The bottom of a frustrated band on an infinite decorated chain of four sites per cell

The operator cᵢ† puts a particle on site i. H is the sum of h over all shifts of the site numbers by multiples of 4. Enclose the lowest one-particle energy E₀ for
  (a) h = (2c₁†c₂ − c₁†c₃ + 2c₁†c₄ − c₂†c₃ − c₂†c₅ − c₃†c₆ + h.c.) + c₂†c₂ + c₃†c₃ + c₄†c₄
  (b) h = (2c₁†c₂ − 2c₁†c₃ + c₁†c₄ + c₂†c₃ + c₂†c₅ − 2c₃†c₆ + h.c.) + 2c₃†c₃
  (c) h = (2c₁†c₂ − 2c₁†c₃ + 2c₁†c₄ + 2c₂†c₃ − 2c₂†c₅ + 2c₃†c₆ + h.c.) − c₁†c₁ + 2c₂†c₂
  (d) h = (−2c₁†c₂ − c₁†c₃ + c₁†c₄ − c₂†c₃ + c₂†c₅ − c₃†c₆ + h.c.) + 2c₄†c₄

Bounds, including intermediate ones, are rounded outwards (lower ones down, upper ones up). Percentages come from the rounded numbers as printed.

(a) For amplitudes that gain a phase z = exp(ik) per cell, H becomes
  [0, 2 − z⁻¹, −1, 2]
  [2 − z, 1, −1 − z⁻¹, 0]
  [−1, −1 − z, 1, 0]
  [2, 0, 0, 1]
Making every hopping negative can only lower E₀, as replacing ψ by |ψ| shows. The least ratio Hψ/ψ of any positive ψ is then a lower bound (Barta). With all hoppings negative and z = 1, (7, 6, 4, 3) goes to (−28, −23, −15, −11), so E₀ ≥ −4.

With the true signs, and x = cos k in [−1, 1], the leading minors of H + 3.3 are
  3.3
  4x + 9.19 ≥ 5.19, least at x = −1
  −4x² + 12.6x + 34.617 ≥ 18.017, least at x = −1
  −17.2x² + 62.18x + 82.8931 ≥ 3.5131, least at x = −1
The last is never negative and the others are positive, so by Sylvester's criterion E₀ ≥ −3.3. But det(H + 3.2) = −16.8x² + 60.08x + 67.0016 is −9.8784 at x = −1, so a level lies below −3.2.

Hence −3.3 ≤ E₀ ≤ −3.2, a gap of 2.5% of the upper bound's depth below the spectrum's mean (at 3/4). Numerically (uncertified) E₀ ≈ −3.2749, so the upper bound has 75% of the slack.

(b) Now H(z) is
  [0, 2 + z⁻¹, −2, 1]
  [2 + z, 0, 1 − 2z⁻¹, 0]
  [−2, 1 − 2z, 2, 0]
  [1, 0, 0, 0]
With all hoppings negative and z = 1, (7, 7, 5, 2) goes to (−33, −36, −25, −7), so E₀ ≥ −36/7 ≥ −5.15.

With the true signs, the leading minors of H + 3.9 are
  3.9
  −4x + 10.21 ≥ 6.21, least at x = 1
  16x² + 4x + 9.139 ≥ 8.889, least at x = −0.125
  62.4x² + 11.6x + 17.6321 ≥ 17.0929, least at x ≈ −0.093
So E₀ ≥ −3.9. But det(H + 3.8) = 60.8x² + 11.2x + 0.2576 is −0.2544 at x = −0.1, so a level lies below −3.8.

Hence −3.9 ≤ E₀ ≤ −3.8, a gap of 2.3% of the upper bound's depth below the spectrum's mean (at 1/2). Numerically E₀ ≈ −3.8016, so the lower bound has 98% of the slack.

(c) Now H(z) is
  [−1, 2 − 2z⁻¹, −2, 2]
  [2 − 2z, 2, 2 + 2z⁻¹, 0]
  [−2, 2 + 2z, 0, 0]
  [2, 0, 0, 0]
With all hoppings negative and z = 1, (6, 5, 5, 2) goes to (−40, −34, −32, −12), so E₀ ≥ −34/5 = −6.8.

With the true signs, the leading minors of H + 5.3 are
  4.3
  8x + 23.39 ≥ 15.39, least at x = −1
  32x² + 8x + 28.367 ≥ 27.867, least at x = −0.125
  169.6x² + 74.4x + 27.5851 ≥ 19.4256, least at x ≈ −0.219
So E₀ ≥ −5.3. But det(H + 5.2) = 166.4x² + 73.6x − 7.2704 is −15.3344 at x = −0.2, so a level lies below −5.2.

Hence −5.3 ≤ E₀ ≤ −5.2, a gap of 1.8% of the upper bound's depth below the spectrum's mean (at 1/4). Numerically E₀ ≈ −5.2453, so the lower bound has 55% of the slack.

(d) Now H(z) is
  [0, −2 + z⁻¹, −1, 1]
  [−2 + z, 0, −1 − z⁻¹, 0]
  [−1, −1 − z, 0, 0]
  [1, 0, 0, 2]
With all hoppings negative and z = 1, (8, 9, 6, 2) goes to (−35, −36, −26, −4), so E₀ ≥ −35/8 ≥ −4.38.

With the true signs, the leading minors of H + 3.3 are
  3.3
  4x + 5.89 ≥ 1.89, least at x = −1
  4x² + 4.6x + 3.537 ≥ 2.2145, least at x = −0.575
  21.2x² + 26.38x + 9.8561 ≥ 1.6496, least at x ≈ −0.622
So E₀ ≥ −3.3. But det(H + 3.2) = 20.8x² + 24.88x − 2.1664 is −9.6064 at x = −0.6, so a level lies below −3.2.

Hence −3.3 ≤ E₀ ≤ −3.2, a gap of 2.7% of the upper bound's depth below the spectrum's mean (at 1/2). Numerically E₀ ≈ −3.2861, so the upper bound has 86% of the slack.